Casimir bounds for Ni₆ as a triangle with a dangling site on each vertex

All 6 sites are Ni²⁺ (s = 1). H = Σ J Sᵢ·Sⱼ over 6 bonds (model values, cm⁻¹):
J = 20 on 1–2, 1–3, 2–3
J = −8 on 1–4, 2–5, 3–6
Bound E₀, the lowest of its 729 energies, by splitting H into solvable pieces.

Bounds are rounded outwards (lower ones down, upper ones up). Gaps, the slack and its shares come from the printed numbers.

If H is a sum of pieces, E₀ is at least the sum of their lowest eigenvalues. S(A) sums the spins on the sites A, so S(A)² = Σ s(s+1) + 2Σ Sᵢ·Sⱼ. Two such spins of sizes a and b, coupled to c (written a ⊗ b → c), have S(A)·S(B) = [c(c+1) − a(a+1) − b(b+1)]/2. Images are under the 6 symmetries generated by (2 3)(5 6) and (1 2)(4 5).

Minimizing each bond, E₀ ≥ −3×20×1×(1 + 1) − 3×8×1×1 = −144. That would need S₁·S(2,3) = −2×2 = −4, below its minimum −3.

A star is a site with some of its neighbours. A linear program shares the couplings among stars:
  10 S₁·S(2,3) ≥ −10×1×(2 + 1) = −30; likewise S₂·S(1,3) and S₃·S(1,2)
  −8 S₁·S₄ ≥ −8×1×1 = −8; likewise S₂·S₅ and S₃·S₆
Pairs in several pieces get their full J: 2×10 = 20 on 1–2 (and pairs equivalent by symmetry). So E₀ ≥ −3×30 − 3×8 = −114. No weights do better: ⟨Sᵢ·Sⱼ⟩ = −1.5 on 1–2, 1–3, 2–3; 1 on 1–4, 2–5, 3–6 obeys all such inequalities at this energy. But it makes S(1,2,3)² = 6 + 2×(−3×1.5) = −3, below its minimum 0.

Adding triangles:
  10 S(1,2,3)² ≥ 0
  −8 S₁·S₄ ≥ −8×1×1 = −8; likewise S₂·S₅ and S₃·S₆
Subtract the squares' s(s+1) terms, 30×2 = 60. So E₀ ≥ −3×8 − 60 = −84.

Any state's mean energy bounds E₀ from above. A collinear state with 2, 5 down frustrates 1–3 and gives −2×20 − 3×8 + 20 = −44. In a coupled state Sᵢ acts as gᵢS(A) (projection theorem), with g = 1 at first. Joining A to B adds the energy K times the product S(A)·S(B), where K = Σ J gᵢgⱼ over the bonds between them:
  Align S(1,4) to 2: g = 1/2, inner bonds −8×1 = −8.
  Align S(2,5) to 2: g = 1/2, inner bonds −8×1 = −8.
  Align S(3,6) to 2: g = 1/2, inner bonds −8×1 = −8.
  S(1,4) with S(2,5), 2 ⊗ 2 → 2: product (6 − 6 − 6)/2 = −3, K = 20×(1/2)×(1/2) = 5, energy −15; g scales by 1/2 and 1/2.
  S(1,2,4,5) with S(3,6), 2 ⊗ 2 → 0: product (0 − 6 − 6)/2 = −6, K = 2×20×(1/4)×(1/2) = 5, energy −30.
So E₀ ≤ −3×8 − 15 − 30 = −69, with S = 0.

method | certified E₀ | relative gap to −73.154
6 bonds | ≥ −144.000 | 96.8%
+ 12 stars | ≥ −114.000 | 56%
+ 1 triangle | ≥ −84.000 | 15%
+ mixtures of S(A)², S(B)², S(A)·S(B) (<0.1 s) | ≥ −84.000 | 15%
SDP, ⟨O†O⟩ ≥ 0 for O linear in the spins (4 moments, <0.1 s) | ≥ −108.001 | 48%
SDP, O quadratic (30 moments, <0.1 s) | ≥ −75.213 | 2.8%
collinear | ≤ −44.000 | 40%
coupled | ≤ −69.000 | 5.7%
diagonalization (blocks ≤ 40, <0.1 s) | −73.155 to −73.154 | 0

Uncertified ⟨Sᵢ·Sⱼ⟩, averaged over images, in the ground state (coupled state in brackets): −0.878 (−0.750) on 1–2, 0.853 (1.000) on 1–4. The last split's slack, −73.154 + 84 = 10.846, divides among its pieces by how far their means in that state (from unrounded correlations) exceed their minima:
piece | mean | minimum | share with images
10 S(1,2,3)² | 7.3 | 0 | 67%
−8 S₁·S₄ | −6.82 | −8 | 33%

Diagonalization finds S = 0 for the ground state. It puts other total spins, led by 1, above −71.822, so at least 1.332 cm⁻¹ higher.